Casimir inequalities for a spin-(½, 1, 3/2, ½) Heisenberg strip with four sites, one square and one pentagon per cell

Each cell n ∈ ℤ has spins aₙ, bₙ, cₙ and dₙ of lengths ½, 1, 3/2 and ½ (ħ = 1), and

H = Σₙ [2 (aₙ·bₙ + bₙ·cₙ + bₙ·bₙ₊₁ + cₙ·cₙ₊₁) + aₙ·dₙ + dₙ·aₙ₊₁].

Bound the ground-state energy per cell, e, in exact rationals by adding angular momenta.

Bounds and percentage ranges are rounded outwards (lower ends down, upper ends up), but a fraction's decimal after ≈ is rounded to the nearest. The gap and percentages come from the printed bounds.

Averaged over n, let x = ⟨aₙ·bₙ⟩, y = ⟨aₙ·dₙ + dₙ·aₙ₊₁⟩/2, z = ⟨bₙ·cₙ⟩, u = ⟨bₙ·bₙ₊₁⟩ and v = ⟨cₙ·cₙ₊₁⟩, so that e = 2x + 2y + 2z + 2u + 2v. A block here is two groups of spins, with one coupling inside each and one between them. The pairs in a group of total length A add up to [A(A + 1) − Σs(s + 1)]/2, and groups of lengths A ≥ B have a scalar product in [−B(A + 1), AB]. A block's lowest level, averaged over its images under the lattice's symmetries, is a linear inequality on the means, and a linear program combines these.

Single bonds give x ≥ −1, y ≥ −3/4, z ≥ −5/2, u ≥ −2 and v ≥ −15/4, so e ≥ −2 − 3/2 − 5 − 4 − 15/2 = −20.

Blocks of three spins:
- a₂·(d₁ + b₂) ≥ −½×(3/2 + 1), so x + y ≥ −5/4 (the last optimum had −7/4).
- b₁·(c₁ + b₂) ≥ −1×(5/2 + 1), so z + u ≥ −7/2 (was −9/2).
- c₂·(c₁ + c₃) ≥ −3/2×(3 + 1), so v ≥ −3 (was −15/4).
Then e = 2(x + y) + 2(z + u) + 2v ≥ −5/2 − 7 − 6 = −31/2 = −15.5. An optimal point is x = −3/4, y = −1/2, z = −2, u = −3/2, v = −3.

Blocks of four spins:
- a₂·(d₁ + b₂ + d₂) ≥ −½×(2 + 1), so x + 2y ≥ −3/2 (was −7/4).
- b₁·(a₁ + c₁ + b₂) ≥ −1×(3 + 1), so x + z + u ≥ −4 (was −17/4).
- b₂·(b₁ + a₂ + b₃) ≥ −1×(5/2 + 1), so x + 2u ≥ −7/2 (was −15/4).
- b₂·(b₁ + c₂ + b₃) ≥ −1×(7/2 + 1), so z + 2u ≥ −9/2 (was −5).
- c₂·(c₁ + b₂ + c₃) ≥ −3/2×(4 + 1), so z + 2v ≥ −15/2 (was −8).
Then e = (x + 2y) + (2/3)(x + z + u) + (1/3)(x + 2u) + (1/3)(z + 2u) + (z + 2v) ≥ −3/2 − 8/3 − 7/6 − 3/2 − 15/2 = −43/3 ≈ −14.3333. An optimal point is x = −5/6, y = −1/3, z = −11/6, u = −4/3, v = −17/6.

Blocks of five spins:
- b₂·(b₁ + a₂ + c₂ + b₃) ≥ −1×(4 + 1), so x + z + 2u ≥ −5 (was −16/3).
Then e = (x + 2y) + (x + z + 2u) + (z + 2v) ≥ −3/2 − 5 − 15/2 = −14. An optimal point is x = −1/2, y = −1/2, z = −5/2, u = −1, v = −5/2. Such blocks of six gain nothing in x, y, z, u and v alone.

All two-group blocks of up to six among nine consecutive spins (ordered a₁, b₁, c₁, d₁, a₂, …), with 23 unknowns, give e ≥ −13.7336 from 19 inequalities, a separate certificate that is not printed.

From above, take products of blocks in which two groups at full length are coupled to their least total spin. The projection theorem gives the moments, and a bond between blocks has their product. Periods of 1 and 2 cells were searched.
- Single spins, repeated every two cells: point a₁, c₁, b₂, d₂ up and b₁, d₁, a₂, c₂ down. Then x = −1/2, y = (2×1/4 − 2×1/4)/4 = 0, z = −3/2, u = −1 and v = −9/4, so e ≤ −21/2 = −10.5.
- Pairs: nothing lower was found.
- Up to five spins: nothing lower was found.

Numerically, weighted clusters of 9 spins certify e ≥ −13.673 (0.1 s for the best cluster tried), and a matrix-product state of bond dimension 32 certifies e ≤ −12.705 (2 s). The gap between the rational bounds −13.7336 (from all two-group blocks) and −21/2 is 3.23, about 25% of |e| ≈ 12.705. By the numerical bounds, the rational lower bound's own error is 1 to 32% of that gap.

The matrix-product state has x = −0.535, y = −0.258, z = −1.800, u = −1.131 and v = −2.629 (uncertified). Its excess over −14, which includes its own error, is the sum of each inequality's slack times its multiplier:

inequality | slack | multiplier | product
x + 2y ≥ −3/2 | 0.449 | 1 | 0.449
x + z + 2u ≥ −5 | 0.403 | 1 | 0.403
z + 2v ≥ −15/2 | 0.442 | 1 | 0.442

These products, from the rounded means, add up to 1.294.

With coupling J on the x, z, u and v bonds, e = Jx + 2y + Jz + Ju + Jv. Keep to coupled pairs. Other blocks then matter too:
- d₁·(a₁ + a₂) ≥ −½×(1 + 1), so y ≥ −1/2.

J | optimal x, y, z, u, v | e ≥
0 to 2 | −1/2, −1/2, −5/2, −1, −5/2 | −1 − (13/2)J
2 to 4 | −1, −1/4, −2, −1, −11/4 | −1/2 − (27/4)J